A two-electron GaSb quantum dot in a magnetic field

Two electrons move in a continuous plane with ħω₀ = 2 meV of parabolic confinement and a perpendicular field of 3 T. GaSb is modelled by one band with m* = 0.041, dielectric constant 15.7 and |g*| = 9, taking 1 hartree = 27211.4 meV and μ_B = 0.057884 meV/T as exact. Is the ground state a singlet or a triplet?

Bounds on ε, on energies and on the fields at which levels change order are rounded outwards (lower ones down, upper ones up). Percentages come from the printed bounds.

In meV, ½ħω_c = 0.057884 × 3/0.041 = 4.23541, ħω = √(2² + 4.23541²) = 4.68388, and the effective hartree is 27211.4 × 0.041/15.7² = 4.52622. So the relative motion is p² + r²/4 + λ/r with λ = √(4.52622/4.68388) = 0.983026. If λ/r raises its lowest level of angular momentum m by ε, the energy is 4.68388(2 + m + ε) − 4.23541m, less 9 × 0.057884 × 3 = 1.5629 for the triplets of odd m. Only m ≥ 0 can win.

In the free state, Bazley gives ε ≥ min(λ/⟨r⟩, 2), and first order ε ≤ λ⟨r⟩/(2m + 1). The tangent 1/r ≥ 3/2a − r²/2a³ leaves an oscillator.
m | ⟨r⟩ | Bazley | a | tangent | first order
0 | √(π/2) | 0.784 | 1.6 | 0.9216 + 1(√0.5200 − 1), so 0.642 | 1.233
1 | (3/2)√(π/2) | 0.522 | 2.1 | 0.7022 + 2(√0.7877 − 1), so 0.477 | 0.617
2 | (15/8)√(π/2) | 0.418 | 2.5 | 0.5898 + 3(√0.8742 − 1), so 0.394 | 0.463
3 | (35/16)√(π/2) | 0.358 | 2.9 | 0.5085 + 4(√0.9194 − 1), so 0.343 | 0.386
4 | (315/128)√(π/2) | 0.318 | 3.2 | 0.4608 + 5(√0.9400 − 1), so 0.308 | 0.337

Now let f be that state times n powers of r. Rayleigh–Ritz gives upper bounds, and the inner projection λ/r ≥ λ|g⟩⟨g|r|g⟩⁻¹⟨g|, on the functions g = (free Hamiltonian − energy)f, gives lower ones.
m | at λ = 0 | simple bounds | n = 8
0 | 9.368 | [13.039, 15.143] | [13.98640, 13.98641]
1 | 8.253 | [10.698, 11.144] | [11.00203, 11.00204]
2 | 10.265 | [12.222, 12.434] | [12.38024, 12.38025]
3 | 9.150 | [10.827, 10.959] | [10.92922, 10.92923]
4 | 11.162 | [12.651, 12.741] | [12.72491, 12.72492]
The tangent at a = 3.5 puts m = 5 above 11.368 even with the Zeeman term, and rises by about 0.34 for each further m. So the ground state is the m = 3 triplet, with the m = 2 singlet 1.45101 to 1.45103 meV higher. Of the listed m, the simple bounds would leave m = 1 and 3 open.

The first five m have these energies at other fields, where a higher m may lie lower.
B (T) | ħω | λ | m = 0 | m = 1 | m = 2 | m = 3 | m = 4
0 | √(4 + 0²) = 2.000 | 1.504 | [6.769, 6.770] | [7.754, 7.755] | [9.366, 9.367] | [11.154, 11.155] | [13.016, 13.017]
0.75 | √(4 + 1.059²) = 2.263 | 1.414 | [7.512, 7.513] | [7.212, 7.213] | [8.390, 8.391] | [8.977, 8.978] | [10.424, 10.425]
1.5 | √(4 + 2.118²) = 2.913 | 1.247 | [9.305, 9.306] | [7.980, 7.981] | [9.074, 9.075] | [8.827, 8.828] | [10.236, 10.237]
4.5 | √(4 + 6.353²) = 6.660 | 0.8244 | [18.996, 18.997] | [14.586, 14.587] | [16.467, 16.468] | [14.024, 14.025] | [16.417, 16.418]
6 | √(4 + 8.471²) = 8.704 | 0.7211 | [24.030, 24.031] | [18.308, 18.309] | [20.774, 20.775] | [17.414, 17.415] | [20.475, 20.476]
9 | √(4 + 12.70624²) = 12.86268 | 0.5932 | [33.995, 33.996] | [25.833, 25.834] | [29.575, 29.576] | [24.469, 24.470] | [28.951, 28.952]

These selected pairs of levels provably change order:
m | n | between (T) | width/upper end | time
0 and 1 | 2 | 0.5548 and 0.5642 | 1.7% | 0.28 s
0 and 1 | 3 | 0.55798 and 0.55817 | 0.034% | 0.27 s
0 and 1 | 4 | 0.55801 and 0.55803 | 0.0036% | 0.26 s
1 and 3 | 8 | 2.83107 and 2.83108 | 0.00035% | 0.24 s